A sum of squares for two coupled anharmonic coordinates

(a) A particle in two dimensions has H = −∇² + V with V = 4x⁴ + y⁴ − x²y + y²/2 (ħ²/2m = 1). E₀ is its lowest energy. Enclose E₀ between a sum of squares and a Gaussian.
(b) As in (a), with V = 4x⁴ + y⁴ − x²y + y².
(c) As in (a), with V = 4x⁴ + y⁴ − x²y + 2y².

Bounds are rounded outwards (lower ones down, upper ones up). Gaps and percentages come from the rounded numbers as printed.

(a) For any real vector field W, H = ΣAᵢ†Aᵢ + U with Aᵢ = ∂ᵢ + Wᵢ and U = V + div W − |W|². So E₀ ≥ min U.

W = (x, y) has div W = 2 and |W|² = x² + y², so
  U = 4x⁴ + y⁴ − x²y − x² − y²/2 + 2
    = 4(x² − y/8 − 1/8)² + (y² − 5/12)² + (13/48)(y − 3/13)² + 3275/1872
and E₀ ≥ 3275/1872 > 1.74.

W = (3x/2, y) has div W = 5/2 and |W|² = 9x²/4 + y², so
  U = 4x⁴ + y⁴ − x²y − 9x²/4 − y²/2 + 5/2
    = 4(x² − y/8 − 9/32)² + (y² − 1/2)² + (7/16)(y − 9/28)² + 423/224
and E₀ ≥ 423/224 > 1.88.

W = (5x/3, 7y/6 − 1/6) has div W = 17/6 and |W|² = 25x²/9 + 49y²/36 − 7y/18 + 1/36, so
  U = 4x⁴ + y⁴ − x²y − 25x²/9 − 31y²/36 + 7y/18 + 101/36
    = 4(x² − y/8 − 25/72)² + (y² − 5/9)² + (3/16)(y + 1/9)² + 163/81
and E₀ ≥ 163/81 > 2.01.

W = (3x/2, y − x²/2) has div W = 5/2 and |W|² = x⁴/4 − x²y + 9x²/4 + y², so
  U = 15x⁴/4 + y⁴ − 9x²/4 − y²/2 + 5/2
    = (15/4)(x² − 3/10)² + (y² − 1/4)² + 21/10
and E₀ ≥ 21/10 = 2.1.

Upper bound. Let ψ² be Gaussian with variances (α, β) and mean (0, y₀), so that its kinetic energy is 1/(4α) + 1/(4β). Here ⟨V⟩ = 12α² + y₀⁴ + 6y₀²β + 3β² − y₀α + y₀²/2 + β/2. With α = 1/5, β = 3/10 and y₀ = 1/20, E₀ ≤ (5/4 + 5/6) + (12/25 + 43921/160000 − 1/100 + 121/800) < 2.98.

So 2.10 ≤ E₀ ≤ 2.98, a gap of 30% of the zero-point energy. Numerically (uncertified) E₀ ≈ 2.909. On the same scale the lower bounds 1.74, 1.88, 2.01 and 2.10 miss it by 40%, 35%, 31% and 28%, and the upper by 2.4%.

(b) W = (4x/3, 4y/3) has div W = 8/3 and |W|² = 16x²/9 + 16y²/9, so
  U = 4x⁴ + y⁴ − x²y − 16x²/9 − 7y²/9 + 8/3
    = 4(x² − y²/24 − y/12 − 35/144)² + (143/144)(y² − 2y/143 − 443/858)² + (1/3)(xy − x/2)² + x²/12 + (119/858)(y − 227/357)² + 6778/3213
and E₀ ≥ 6778/3213 > 2.109.

W = (4x/3, 4y/3 − 1/12) has div W = 8/3 and |W|² = 16x²/9 + 16y²/9 − 2y/9 + 1/144, so
  U = 4x⁴ + y⁴ − x²y − 16x²/9 − 7y²/9 + 2y/9 + 383/144
    = 4(x² − y/8 − 2/9)² + (y² − 17/36)² + 5y²/48 + 1451/648
and E₀ ≥ 1451/648 > 2.239.

W = (5x/3, 4y/3 − x²/3) has div W = 3 and |W|² = x⁴/9 − 8x²y/9 + 25x²/9 + 16y²/9, so
  U = 35x⁴/9 + y⁴ − x²y/9 − 25x²/9 − 7y²/9 + 3
    = (35/9)(x² − y/70 − 5/14)² + (y² − 17/36)² + (209/1260)(y − 25/209)² + 617191/270864
and E₀ ≥ 617191/270864 > 2.278.

Upper bound. Here ⟨V⟩ = 12α² + y₀⁴ + 6y₀²β + 3β² − y₀α + y₀² + β. With α = 1/4, β = 5/16 and y₀ = 1/20, E₀ ≤ (1 + 4/5) + (3/4 + 23813/80000 − 1/80 + 63/200) < 3.151.

So 2.278 ≤ E₀ ≤ 3.151, a gap of 28% of the zero-point energy. Numerically (uncertified) E₀ ≈ 3.0687. On the same scale the lower bounds 2.109, 2.239 and 2.278 miss it by 31%, 27% and 26%, and the upper by 2.7%.

(c) W = (3x/2, 3y/2) has div W = 3 and |W|² = 9x²/4 + 9y²/4, so
  U = 4x⁴ + y⁴ − x²y − 9x²/4 − y²/4 + 3
    = 4(x² − y/8 − 9/32)² + (y² − 3/8)² + (7/16)(y − 9/28)² + 1119/448
and E₀ ≥ 1119/448 > 2.49.

W = (5x/3, 5y/3 − 1/12) has div W = 10/3 and |W|² = 25x²/9 + 25y²/9 − 5y/18 + 1/144, so
  U = 4x⁴ + y⁴ − x²y − 25x²/9 − 7y²/9 + 5y/18 + 479/144
    = 4(x² − y/8 − 25/72)² + (y² − 17/36)² + (5/48)(y − 1/3)² + 1691/648
and E₀ ≥ 1691/648 > 2.60.

Upper bound. Here ⟨V⟩ = 12α² + y₀⁴ + 6y₀²β + 3β² − y₀α + 2y₀² + 2β. With α = 1/4, β = 1/4 and y₀ = 0, E₀ ≤ (1 + 1) + (3/4 + 3/16 + 1/2) = 55/16 < 3.44.

So 2.60 ≤ E₀ ≤ 3.44, a gap of 25% of the zero-point energy. Numerically (uncertified) E₀ ≈ 3.356. On the same scale the lower bounds 2.49 and 2.60 miss it by 26% and 23%, and the upper by 2.5%.